Classical Heisenberg spins on the hcp lattice, with J₁, J₁′, J₂ and J₃

The infinite hcp lattice consists of the integer points (x, y, z) with x − y ≡ 0 mod 3 for even z and x − y ≡ 1 mod 3 for odd z, with metric R² = x² + xy + y² + 2z². Each site has a classical unit vector S in three dimensions, and H = Σ J Sᵢ·Sⱼ, counting each pair once, with couplings labelled by symmetry class.

class | R² | example | pairs per site
1 | 3 | (0,0,0) to (1,1,0), Δz = 0 | 3
1′ | 3 | (0,0,0) to (1,0,1), Δz = ±1 | 3
2 | 6 | (0,0,0) to (0,2,1) | 3
3 | 8 | (0,0,0) to (0,0,2) | 1

Bound the ground-state energy per site, E₀, for (J₁, J₁′, J₂, J₃) = (5, 1, 3, 2), (−3, 2, 1, 1), (−10, 3, −3, 4) and (4, −1, 1, 1).

Lower bounds given as decimals are rounded down. Gaps come from the printed bounds.

The Luttinger–Tisza method relaxes |S| = 1 on every site to ⟨|S|²⟩ = 1 on average. The energy is then a quadratic form in Fourier modes, so E₀ ≥ min λ(k), where λ is the lowest eigenvalue of Λ = ½ Σ J e^(ik·r), summed over the separations r from one sublattice to another. Here k·r = ux + vy + wz, and the sublattices are those of (0,0,0) and (1,0,1). The nonzero upper entries are
Λ₁₁ = Λ₂₂ = J₁(cos(2u−v) + cos(u+v) + cos(u−2v)) + J₃ cos 2w
Λ₁₂ = (1/2)J₁′(e^(i(u+w)) + e^(i(u−w)) + e^(i(−v+w)) + e^(i(−v−w)) + e^(i(−u+v+w)) + e^(i(−u+v−w))) + (1/2)J₂(e^(i(2u−2v+w)) + e^(i(2u−2v−w)) + e^(i(2v+w)) + e^(i(2v−w)) + e^(i(−2u+w)) + e^(i(−2u−w)))

Symmetric points of the zone, with some exact eigenvalues, are:
k₁ = (0°, 0°, 0°): 3J₁ − 3J₁′ − 3J₂ + J₃, 3J₁ + 3J₁′ + 3J₂ + J₃
k₂ = (0°, 0°, 90°): 3J₁ − J₃ (×2)
k₃ = (120°, 0°, 0°): (2J₃ − 3J₁)/2 (×2)
k₄ = (60°, −60°, 0°): J₁′ + J₃ − J₁ − 3J₂, 3J₂ + J₃ − J₁ − J₁′
k₅ = (120°, 0°, 90°): (−3J₁ − 2J₃)/2 (×2)
k₆ = (120°, 60°, 90°): −J₁ − J₃ (×2)

For (5, 1, 3, 2), in terms of each class's mean C = ⟨Sᵢ·Sⱼ⟩, the energy per site is E = 15C₁ + 3C₁′ + 9C₂ + 2C₃ ≥ −29. A squared sum of the spins a, b, c, … of a cluster is never negative, and averaging it over the cluster's symmetry images constrains these means. Brackets give the classes of its pairs. Elaborate squares can do better than simple ones, but are listed only where they match the best bound from λ.
On the triangle a (0,0,0), b (0,2,1), c (0,0,2) [ab, bc in class 2; ac in 3], ⟨|a + 2b + c|²⟩ = 6 + 8C₂ + 2C₃, so L₁ = 3 + 4C₂ + C₃ ≥ 0.
On the rectangle a (0,0,0), b (3,0,0), c (−1,2,0), d (2,2,0) [ac, bd in 1; ab, cd in a further class 4′, with R² = 9; ad, bc in a further class 6, with R² = 12], ⟨|a − b + c − d|²⟩ = 4 + 4C₁ − 4C₄′ − 4C₆, so 1 + C₁ − C₄′ − C₆ ≥ 0. On a (0,0,0), b (2,−2,1), c (−2,0,1), d (0,2,1), e (0,0,2) [ab, ac, ad, be, ce, de in 2; ae in 3; bc, bd, cd in 6], ⟨|2a + 2b + c + d + 2e|²⟩ = 14 + 32C₂ + 8C₃ + 10C₆, so 7 + 16C₂ + 4C₃ + 5C₆ ≥ 0. On a (1,−2,0), b (2,−1,0), c (0,0,0), d (3,0,0), e (1,1,0), f (−1,2,0) [ab, ac, bc, bd, be, ce, cf, de, ef in 1; ae, bf, cd in 4′; ad, af, df in 6], ⟨|a + 3b + 3c + d + 3e + f|²⟩ = 30 + 90C₁ + 18C₄′ + 6C₆, so 5 + 15C₁ + 3C₄′ + C₆ ≥ 0. Adding these three with weights 15, 2 and 5 cancels C₄′ and C₆ and leaves 54 + 90C₁ + 32C₂ + 8C₃ ≥ 0, or L₂ = 27 + 45C₁ + 16C₂ + 4C₃ ≥ 0.
On the rectangle a (0,0,0), b (3,0,0), c (−1,2,0), d (2,2,0) [ac, bd in 1; ab, cd in 4′; ad, bc in 6], ⟨|a − b + c − d|²⟩ = 4 + 4C₁ − 4C₄′ − 4C₆, so 1 + C₁ − C₄′ − C₆ ≥ 0. On a (0,0,0), b (2,−2,1), c (−2,0,1), d (0,2,1), e (0,0,2) [ab, ac, ad, be, ce, de in 2; ae in 3; bc, bd, cd in 6], ⟨|2a + 2b + c + d + 2e|²⟩ = 14 + 32C₂ + 8C₃ + 10C₆, so 7 + 16C₂ + 4C₃ + 5C₆ ≥ 0. On a (1,0,−1), b (2,−1,0), c (0,0,0), d (3,0,0), e (1,1,0), f (−1,2,0), g (1,0,1) [bc, bd, be, ce, cf, de, ef in 1; ab, ac, ae, bg, cg, eg in 1′; ad, af, dg, fg in 2; ag in 3; bf, cd in 4′; df in 6], ⟨|a + b + c + 2d + e + f + g|²⟩ = 10 + 18C₁ + 12C₁′ + 12C₂ + 2C₃ + 6C₄′ + 4C₆, so 5 + 9C₁ + 6C₁′ + 6C₂ + C₃ + 3C₄′ + 2C₆ ≥ 0. Adding these three with weights 15, 1 and 5 cancels C₄′ and C₆ and leaves L₃ = 47 + 60C₁ + 30C₁′ + 46C₂ + 9C₃ ≥ 0. So E + 11 = (3/10)L₁ + (1/5)L₂ + (1/10)L₃ ≥ 0.
In floating point, λ = 5, 13, −11/2, −11, −19/2, −7 at the symmetric points. The least found is −11, at k₄.
Collinear spins at azimuth k·r + φ on the site at r (one φ for each sublattice), with k = (−60°, 60°, 0°), φ = (0°, 60°), all at polar angle 90° (as whenever none is given), have C = (−1/3, 1/3, −1, 1) and E = −11. So E₀ = −11. Relative to the size of the upper bound, the gaps were 164% (bonds) and 0 (squares). The lower bound used only ⟨|S|²⟩ = 1, so it holds for every mode. The uniform mode has eigenvalue 29, so at magnetization M, E ≥ −11 + 40M², and a field h ≥ 80, which adds −hM, saturates the spins.

For (−3, 2, 1, 1), E = −9C₁ + 6C₁′ + 3C₂ + C₃ ≥ −19.
On (0,0,0), (1,1,0), (0,2,1) [ab in 1; bc in 1′; ac in 2], ⟨|2b + c − a|²⟩ = 6 − 4C₁ + 4C₁′ − 2C₂, so L₄ = 3 − 2C₁ + 2C₁′ − C₂ ≥ 0. So E + 17 = L₁ + L₄ + 7(1 − C₁) + 4(1 + C₁′) ≥ 0.
Here λ = −17, −10, 11/2, 3, 7/2, 2 at the symmetric points. The least found is −17, at k₁.
Collinear spins with k = (0°, 0°, 0°), φ = (0°, 180°) have C = (1, −1, −1, 1) and E = −17. So E₀ = −17. The gaps were 12% (bonds) and 0 (squares).

For (−10, 3, −3, 4), E = −30C₁ + 9C₁′ − 9C₂ + 4C₃ ≥ −52.
On the square a (0,0,0), b (1,1,0), c (−1,1,1), d (0,2,1) [ab, cd in 1; ac, bd in 1′; ad, bc in 2], ⟨|a − b + c − d|²⟩ = 4 − 4C₁ + 4C₁′ − 4C₂, so L₅ = 1 − C₁ + C₁′ − C₂ ≥ 0. So E + 34 = 9L₅ + 21(1 − C₁) + 4(1 + C₃) ≥ 0.
Here λ = −26, −34, 19, 2, 11, 6 at the symmetric points. The least found is −34, at k₂.
Coplanar spins with k = (0°, 0°, 90°), φ = (0°, 180°) have C = (1, 0, 0, −1) and E = −34. So E₀ = −34. The gaps were 53% (bonds) and 0 (squares).

For (4, −1, 1, 1), E = 12C₁ − 3C₁′ + 3C₂ + C₃ ≥ −19.
On the triangular bipyramid a (1,0,−1), b (2,−1,0), c (0,0,0), d (1,1,0), e (1,0,1) [bc, bd, cd in 1; ab, ac, ad, be, ce, de in 1′; ae in 3], L₆ = ⟨|b + c + d − a − e|²⟩ = 5 + 6C₁ − 12C₁′ + 2C₃ ≥ 0.
On the regular tetrahedron a (2,−1,0), b (0,0,0), c (1,1,0), d (1,0,1) [ab, ac, bc in 1; ad, bd, cd in 1′], ⟨|a + b + c − d|²⟩ = 4 + 6C₁ − 6C₁′, so L₇ = 2 + 3C₁ − 3C₁′ ≥ 0.
On the regular octahedron a (0,0,0), b (1,1,0), c (−1,2,0), d (1,0,1), e (−1,1,1), f (0,2,1) [ab, ac, bc, de, df, ef in 1; ad, ae, bd, bf, ce, cf in 1′; af, be, cd in 2], ⟨|a + b + c + d + e + f|²⟩ = 6 + 12C₁ + 12C₁′ + 6C₂, so L₈ = 1 + 2C₁ + 2C₁′ + C₂ ≥ 0. So E + 15/2 = (1/2)L₆ + L₇ + 3L₈ ≥ 0.
Here λ = 13, 11, −5, −7, −7, −5 at the symmetric points. The least found is −7, at k₄ and k₅. A grid of N steps along each reciprocal period misses at most B(2π/N)²/8, where B sums bounds on Λ's second derivatives in those phases. With B = 151/6, the grids N = 8, 64, 8192 (refined only where needed, in interval arithmetic) each have the least λ = −7, and so prove E₀ ≥ −9.0, −7.031, −7.0001, in 3 s.
Collinear spins with k = (180°, 0°, 180°), φ = (0°, 0°) have C = (−1/3, 1/3, −1, 1) and E = −7. So −7.0001 ≤ E₀ ≤ −7. The gaps were 171% (bonds), 7.1% (squares) and 0.0014% (Luttinger–Tisza, all from the grid and rounding).